Quantum bond vibrations in an acyclic C₁₃H₁₅ skeleton

In a Su–Schrieffer–Heeger model without Coulomb terms, 13 π electrons in all, each of spin ½, move on 13 carbon atoms, bonded along 1–2–3–4–5–6–7–8, 4–12–13, 5–11, 6–9–10. The one-electron matrix h has −t on each of the 12 bonds, and each t is the coordinate of its own untruncated oscillator, with the potential (t − 1)²/κ and the quantum ω. In units of an unstrained bond's hopping, κ = 0.6 and ω = 0.1. Enclose the ground energy E, counted from the free oscillators' zero-point energy.

Bounds are rounded outwards (lower ones down, upper ones up), and both terms of a bond's energy are rounded so as to lower it. The tables' gaps come from the printed numbers.

At t = 1, det(x + h) = x(x − 1)²(x + 1)²(x⁸ − 10x⁶ + 31x⁴ − 31x² + 4). The occupied Hückel levels are −2.243, −1.770, −1.298, −1.000, −1.000, −0.388, 0, the last singly, which give −15.398. A Lewis structure that doubles 1–2, 3–4, 5–11, 7–8, 9–10, 12–13, at t = 1.6, gives E ≤ −6·2.6 = −15.6.

At any geometry the electrons' energy is at least −tr|X|, with X = h − μ, and tr|X| ≤ tr(A + XA⁻¹X)/2 for every matrix A > 0. That is quadratic in the t's, so H lies above a set of softened harmonic oscillators. For μ = 0 and a diagonal A, each atom adds −A/2. A bond gains −ct², with c the mean of 1/A on its two atoms, and its ground energy is −c/(1 − κc) + (ω/2)(√(1 − κc) − 1).
A = 2, as in McClelland's bound, gives E ≥ −13·1 − 12(0.7143 + 0.0082) = −21.67. Better, take A = 1.5 on the five atoms with one bond, 2.1 on the five atoms with two bonds and 2.4 on the three atoms with three bonds:
four bonds of type 1–2: c = 4/7, 1 − κc = 23/35, energy −0.8696 − 0.0095
one bond of type 1–3: c = 13/24, 1 − κc = 27/40, energy −0.8025 − 0.009
one bond of type 2–2: c = 10/21, 1 − κc = 5/7, energy −0.6667 − 0.0078
four bonds of type 2–3: c = 25/56, 1 − κc = 41/56, energy −0.6098 − 0.0073
two bonds of type 3–3: c = 5/12, 1 − κc = 3/4, energy −0.5556 − 0.0067
So E ≥ −(5·1.5 + 5·2.1 + 3·2.4)/2 − 4·0.8791 − 1·0.8115 − 1·0.6745 − 4·0.6171 − 2·0.5623 = −21.1954.

From above, relaxing the bonds to t = 1 + κp, with p the bond order, moves the levels to −2.97, −2.43, −1.85, −1.51, −1.51, −0.70, 0, at an elastic cost of 3.296. From the unrounded levels, that determinant gives E ≤ −18.645, and mixing in states with one phonon and one electron–hole pair gives E ≤ −18.678 (30 ms). The tables give upper minus lower bound relative to the upper bound's gain over Hückel, here 3.280. The choice A = |X|, with μ at the Fermi level, makes the inequality exact at one geometry, but here μ lies on the half-filled level, so |X| is singular. The first two rows are worked above, and the last bound is a separate certificate with a full matrix A.
A | E ≥ | gap
a number | −21.67 | 91%
by number of bonds | −21.1954 | 77%
optimized (10 ms) | −18.974 | 9.0%

The optimized A leaves frequencies of 0.34, 0.34, 0.39, 0.65, 0.69, 0.73, 0.77, 0.82, 0.83, 0.83, 0.84, 0.86 times ω. Against the determinant it loses 0.329, 40% of that in the potential's minimum and 60% in zero-point energy, while the phonon admixture gains 0.033. Uncertified:
bonds | relaxed t | mean t in the lower bound
1–2 | 1.54 | 1.54
2–3 | 1.25 | 1.26
3–4 | 1.48 | 1.47
4–5 | 1.20 | 1.21
4–12 | 1.22 | 1.23
5–6 | 1.27 | 1.26
5–11 | 1.48 | 1.48
6–7, 6–9 | 1.29 | 1.28
7–8, 9–10 | 1.51 | 1.51
12–13 | 1.55 | 1.55

one change | range of relaxed t | E ≥, optimized A | E ≤ | gap
ω = 0.03 | as above | −18.827 | −18.656 | 5.2%
ω = 0.3 | as above | −19.325 | −18.735 | 18%
ω = 0.5 | as above | −19.637 | −18.783 | 25%
ω = 1 | as above | −20.341 | −18.877 | 42%
κ = 0.1 | 1.04 to 1.09 | −16.025 | −15.939 | 16%
κ = 0.2 | 1.08 to 1.18 | −16.618 | −16.483 | 12%
κ = 0.3 | 1.11 to 1.27 | −17.207 | −17.028 | 11%
κ = 1.2 | 1.35 to 2.14 | −22.550 | −22.030 | 7.8%
κ = 1.5 | 1.41 to 2.43 | −24.365 | −23.729 | 7.6%